Two-electron density-matrix bounds for 1,2-dioxetane (C₂H₄O₂) with C–H at 1.6 Å, (10e, 10o)

The model geometry is C2v, with these bond lengths in Å: C1–C2 1.52; C1–O2, C2–O1 1.44; O1–O2 1.43; C1–H1, C1–H2, C2–H3, C2–H4 1.09. Angle: H1–C1–C2 117°. Dihedrals: H1–C1–C2–O1 −113°, O2–C1–C2–O1 0°. From there C1–H1, C1–H2, C2–H3 and C2–H4 are set to 1.6 Å, the pieces moving rigidly. H is the Coulomb Hamiltonian of 10 electrons in the 10 natural orbitals of a ¹A₁ CASSCF/6-31G solution, with 11 inner orbitals (5 a₁, 1 a₂, 1 b₁, 4 b₂) kept full. This finite model is defined by its integrals in double precision, and its lower bounds say nothing about the continuum.

Orbitals (C2v labels; main atomic weights):
1 (a₁): σ(O1–O2); O 2p 51%, C 2p 18%, H 1s 17%
2 (b₂): σ(C–H); H 1s 39%, C 2p 31%
3 (b₁): σ(C–H); C 2p 56%, H 1s 42%
4 (a₁): σ(O1–O2); O 2p 47%, H 1s 27%
5 (a₂): σ(C–H); H 1s 63%, C 2p 36%
6 (b₂): σ*(C–H); H 1s 59%, C 2s 17%
7 (a₁): σ*(C–H); H 1s 55%, C 2p 24%
8 (b₁): σ*(C–H); H 1s 57%, C 2p 39%
9 (b₂): σ*(O1–O2); O 2p 84%, O 2s 8%
10 (a₂): σ*(C–H); C 2p 60%, H 1s 37%

The determinant Φ with occupations |2222200000⟩ lies at −227.1909 hartree. E is H's lowest singlet eigenvalue, in millihartree (mEh) from there, and −E will be called the correlation energy. How closely does each positivity condition bound E, and what does it forbid?

Energy bounds are rounded outwards (lower ones down, upper ones up). The gaps and percentages that follow come from the printed numbers, and are rounded down where marked ≥.

⟨H⟩ is linear in the one- and two-electron density matrices (the moments), so its minimum under conditions that every state obeys is a lower bound, here certified in interval arithmetic. The minimizing moments are called the optimum. With annihilators a, occupations n = a†a and their total N, ⟨B†B⟩ ≥ 0 for any linear combination B of monomials aa (D), a†a† (Q) or a†a (G). For aaa (T1) or a†aa (T2), the three-electron terms cancel in ⟨B†B + BB†⟩ ≥ 0. The moments are spin-invariant, and obey the sum rules ⟨X(N − 10)⟩ = ⟨XS_z⟩ = 0 for X = 1 or a†a. So the 10 electrons form 15 singlet and 30 triplet pairs, as do the 10 holes. The 719 distinct moments fill blocks of these sizes.
operators | A₁ | A₂ | B₁ | B₂
D, Q, spin 0 | 18 | 12 | 12 | 13
D, Q, spin 1 | 8 | 12 | 12 | 13
G, spin 0 | 26 | 24 | 24 | 26
G, spin 1 | 26 | 24 | 24 | 26
T1, spin 1/2 | 83 | 82 | 82 | 83
T1, spin 3/2 | 28 | 32 | 32 | 28
T2, spin 1/2 | 252 | 248 | 248 | 252
T2, spin 3/2 | 111 | 114 | 114 | 111

H couples Φ by V = 119 mEh to a function with occupations |2212100101⟩ that lies Δ = 1164 above it, so those two alone reach about Δ/2 − √(V² + Δ²/4) = −12. Full CI (4,936 ¹A₁ functions) gives a state Ψ with the leading weights |2222200000⟩ 0.807, |2212100101⟩ 0.014, |1221200020⟩ 0.013, |2212111000⟩ 0.0098, |2122101100⟩ 0.0095, |2220200020⟩ 0.0082 and occupations 1.935, 1.928, 1.915, 1.912, 1.889, 0.097, 0.094, 0.092, 0.074, 0.063. Ψ proves E ≤ −200.063 and is numerically exact, so a lower bound's gap to that is its own slack. Among cheaper upper bounds, CISD (98 functions) gives −174, CISDT (522 functions) gives −174 and CISDTQ (1,694 functions) gives −198.20.

In the ladder, Pauli caps each spin orbital at one electron. An eigenvalue is the least value of a condition's mean square over B with coefficients of norm 1, and the last column has those below −10⁻⁵ of the next two conditions, at each optimum.
conditions | E ≥ | gap | gap over −E | seconds | eigenvalues
D | −4550 | 4349.937 | 2174% | 0.2 | Q −3.9, G −20
D+Pauli | −3428 | 3227.937 | 1613% | 0.2 | Q −1.0, G −6.6
DQ | −1915 | 1714.937 | 857% | 0.2 | G −4.0, T1 −0.50
DG | −214.70 | 14.637 | 7.3% | 0.3 | Q −0.053, T1 −0.051
DQG | −210.54 | 10.477 | 5.2% | 0.4 | T1 −0.017, T2 −0.034
DQG+T1 | −203.78 | 3.717 | 1.9% | 1 | T2 −0.0079
DQG+T2 | −200.504 | 0.441 | 0.22% | 8.3 | T1 −0.00002
DQG+T1+T2 | −200.502 | 0.439 | 0.22% | 8.4 | –

D alone lets orbital 2 [σ(C–H)] hold 4.57 electrons, and Pauli closes 26% of the D gap.

The D+Pauli optimum violates Q, for example on orbitals 3, 5 [σ(C–H)]. For B = a†₃↑a†₅↓, B†B = (1−n₃↑)(1−n₅↓) = 1 − n₃↑ − n₅↓ + n₃↑n₅↓ has the mean 0.016 in Ψ, but −0.986 in that optimum. In all, Q closes 47% of the D+Pauli gap. Imposing this inequality alone gives E ≥ −3416, or 0.8% of the gain from Q. All of Q on these 2 orbitals gives E ≥ −3262, or 11% of that gain.

The DQ optimum violates G, for example on orbitals 6, 7, 8, 10 [σ*(C–H)]. Take B₁ = a†₁₀↑a₆↑ and B₂ = a†₇↑a₈↑.
rounded mean of | Ψ | DQ
B₁†B₁ = n₆↑(1−n₁₀↑) = n₆↑ − n₆↑n₁₀↑ | 0.047 | −0.019
B₂†B₂ = (1−n₇↑)n₈↑ = n₈↑ − n₇↑n₈↑ | 0.044 | −0.123
B₁†B₂ = a†₆↑a₁₀↑a†₇↑a₈↑ = −a†₆↑a†₇↑a₁₀↑a₈↑ | 0.000 | 0.720
The last column's −0.123 for B₂ is already impossible, and the cross term makes it worse. For B = B₁ − B₂, ⟨B†B⟩ = −0.019 − 0.123 − 2×0.720 = −1.582, against 0.091 in Ψ. In all, G closes 99.4% of the DQ gap. Imposing this 2×2 block alone gains next to nothing. All of G on these 4 orbitals gives E ≥ −1913, or 0.1% of the gain from G.

The DG optimum violates Q, for example on orbitals 4 [σ(O1–O2)], 5 [σ(C–H)] and 8 [σ*(C–H)]. Take B₁ = a†₈↑a†₈↓, B₂ = a†₅↑a†₅↓ and B₃ = a†₄↑a†₄↓.
rounded mean of | Ψ | DG
B₁†B₁ = (1−n₈↑)(1−n₈↓) = 1 − n₈↑ − n₈↓ + n₈↑n₈↓ | 0.924 | 0.932
B₂†B₂ = (1−n₅↑)(1−n₅↓) = 1 − n₅↑ − n₅↓ + n₅↑n₅↓ | 0.022 | 0.023
B₃†B₃ = (1−n₄↑)(1−n₄↓) = 1 − n₄↑ − n₄↓ + n₄↑n₄↓ | 0.016 | 0.019
B₁†B₂ = a₈↓a₈↑a†₅↑a†₅↓ = a†₅↑a†₅↓a₈↓a₈↑ | −0.084 | −0.134
B₁†B₃ = a₈↓a₈↑a†₄↑a†₄↓ = a†₄↑a†₄↓a₈↓a₈↑ | −0.020 | −0.023
B₂†B₃ = a₅↓a₅↑a†₄↑a†₄↓ = a†₄↑a†₄↓a₅↓a₅↑ | 0.007 | −0.015
For B = B₁ + 5B₂ + 3B₃, the last column gives ⟨B†B⟩ = 0.932 + 25×0.023 + 9×0.019 − 10×0.134 − 6×0.023 − 30×0.015 = −0.250, against 0.868 in Ψ. In all, Q closes 28% of the DG gap. Imposing this 3×3 block alone gains next to nothing. All of Q on these 3 orbitals gains next to nothing.

The DQG optimum violates T1, for example on orbitals 2, 3, 5 [σ(C–H)] and 6, 7, 8, 10 [σ*(C–H)]. Take B₁ = a₁₀↑a₇↑a₅↓, B₂ = a₁₀↑a₆↑a₃↓ and B₃ = a₁₀↑a₈↑a₂↓ (braces are anticommutators).
rounded mean of | Ψ | DQG
{B₁†, B₁} = n₅↓n₇↑n₁₀↑ + (1−n₅↓)(1−n₇↑)(1−n₁₀↑) = 1 − n₅↓ − n₇↑ − n₁₀↑ + n₅↓n₇↑ + n₅↓n₁₀↑ + n₇↑n₁₀↑ | 0.0319 | 0.0439
{B₂†, B₂} = n₃↓n₆↑n₁₀↑ + (1−n₃↓)(1−n₆↑)(1−n₁₀↑) | 0.0223 | 0.0182
{B₃†, B₃} = n₂↓n₈↑n₁₀↑ + (1−n₂↓)(1−n₈↑)(1−n₁₀↑) | 0.0229 | 0.0101
{B₁†, B₂} = [n₁₀↑ + (1−n₁₀↑)]a†₅↓a†₇↑a₆↑a₃↓ = a†₅↓a†₇↑a₆↑a₃↓ | −0.0107 | −0.0066
{B₁†, B₃} = [n₁₀↑ + (1−n₁₀↑)]a†₅↓a†₇↑a₈↑a₂↓ = a†₅↓a†₇↑a₈↑a₂↓ | −0.0136 | −0.0151
{B₂†, B₃} = [n₁₀↑ + (1−n₁₀↑)]a†₃↓a†₆↑a₈↑a₂↓ = a†₃↓a†₆↑a₈↑a₂↓ | −0.0101 | −0.0136
For B = B₁ + B₂ + 2B₃, the last column gives ⟨B†B + BB†⟩ = 0.0439 + 0.0182 + 4×0.0101 − 2×0.0066 − 4×0.0151 − 4×0.0136 = −0.0255, against 0.0296 in Ψ. In all, T1 closes 65% of the DQG gap. Imposing this 3×3 block alone gives E ≥ −210.51, or 0.4% of the gain from T1. All of T1 on these 7 orbitals gives E ≥ −209.92, or 9.2% of that gain.

The DQG optimum violates T2, for example on orbitals 1 [σ(O1–O2)], 2, 3 [σ(C–H)], 4 [σ(O1–O2)] and 5 [σ(C–H)]. Take B₁ = a†₅↓a₃↑a₁↑, B₂ = a†₃↓a₅↑a₁↑ and B₃ = a†₂↓a₄↑a₁↑.
rounded mean of | Ψ | DQG
{B₁†, B₁} = n₁↑n₃↑(1−n₅↓) + (1−n₁↑)(1−n₃↑)n₅↓ = n₅↓ + n₁↑n₃↑ − n₁↑n₅↓ − n₃↑n₅↓ | 0.0356 | 0.0362
{B₂†, B₂} = n₁↑(1−n₃↓)n₅↑ + (1−n₁↑)n₃↓(1−n₅↑) | 0.0241 | 0.0320
{B₃†, B₃} = n₁↑(1−n₂↓)n₄↑ + (1−n₁↑)n₂↓(1−n₄↑) | 0.0257 | 0.0046
{B₁†, B₂} = −[n₁↑ + (1−n₁↑)]a†₃↑a†₃↓a₅↓a₅↑ = −a†₃↑a†₃↓a₅↓a₅↑ | −0.0143 | −0.0187
{B₁†, B₃} = [n₁↑ + (1−n₁↑)]a†₂↓a†₃↑a₅↓a₄↑ = a†₂↓a†₃↑a₅↓a₄↑ | 0.0068 | 0.0118
{B₂†, B₃} = −[n₁↑ + (1−n₁↑)]a†₂↓a†₅↑a₄↑a₃↓ = −a†₂↓a†₅↑a₄↑a₃↓ | 0.0067 | 0.0050
For B = B₁ + B₂ − 2B₃, the last column gives ⟨B†B + BB†⟩ = 0.0362 + 0.0320 + 4×0.0046 − 2×0.0187 − 4×0.0118 − 4×0.0050 = −0.0180, against 0.0799 in Ψ. In all, T2 closes 96% of the DQG gap. Imposing this 3×3 block alone gains next to nothing. All of T2 on these 5 orbitals gives E ≥ −210.34, or 2.0% of the gain from T2.

T2 closes 88% of the DQG+T1 gap. Its eigenvalue −0.0079 at that optimum belongs to B = 0.35 n₉↑a₄↑ + 0.34 n₉↓a₄↑ + 0.31 n₉↓a₁↑ + 0.30 n₉↑a₁↑ − 0.19 n₄↓a₄↑ + …

The optima's moments, here and above, are uncertified. In this selection, n with no arrow counts both spins, and S is an orbital's spin.
rounded mean of | Ψ | DQG+T1+T2 | DQG+T1 | DQG | DQ
n₁ | 1.935 | 1.935 | 1.936 | 1.933 | 1.000
n₂ | 1.928 | 1.928 | 1.927 | 1.920 | 1.000
n₃ | 1.915 | 1.915 | 1.913 | 1.915 | 1.000
n₄ | 1.912 | 1.911 | 1.907 | 1.903 | 1.000
n₅ | 1.889 | 1.888 | 1.883 | 1.875 | 1.000
n₆ | 0.097 | 0.097 | 0.101 | 0.099 | 1.000
n₇ | 0.094 | 0.095 | 0.097 | 0.099 | 1.000
n₈ | 0.092 | 0.093 | 0.098 | 0.112 | 1.000
n₉ | 0.074 | 0.074 | 0.075 | 0.075 | 1.000
n₁₀ | 0.063 | 0.064 | 0.063 | 0.068 | 1.000
a†₉↑a†₉↓a₄↓a₄↑ | −0.096 | −0.096 | −0.095 | −0.090 | 0.007
a†₈↑a†₈↓a₅↓a₅↑ | −0.084 | −0.085 | −0.090 | −0.123 | 0.003
a†₉↑a†₉↓a₁↓a₁↑ | −0.083 | −0.083 | −0.082 | −0.080 | −0.006
S₃·S₅ | −0.020 | −0.020 | −0.015 | −0.018 | 0.716
S₆·S₇ | −0.019 | −0.019 | −0.016 | −0.016 | 0.307

So −200.502 ≤ E ≤ −200.063. CISD provably holds at least 174/210.54 ≥ 82.6% of the correlation energy by DQG, and 174/200.502 ≥ 86.7% by DQG+T1+T2.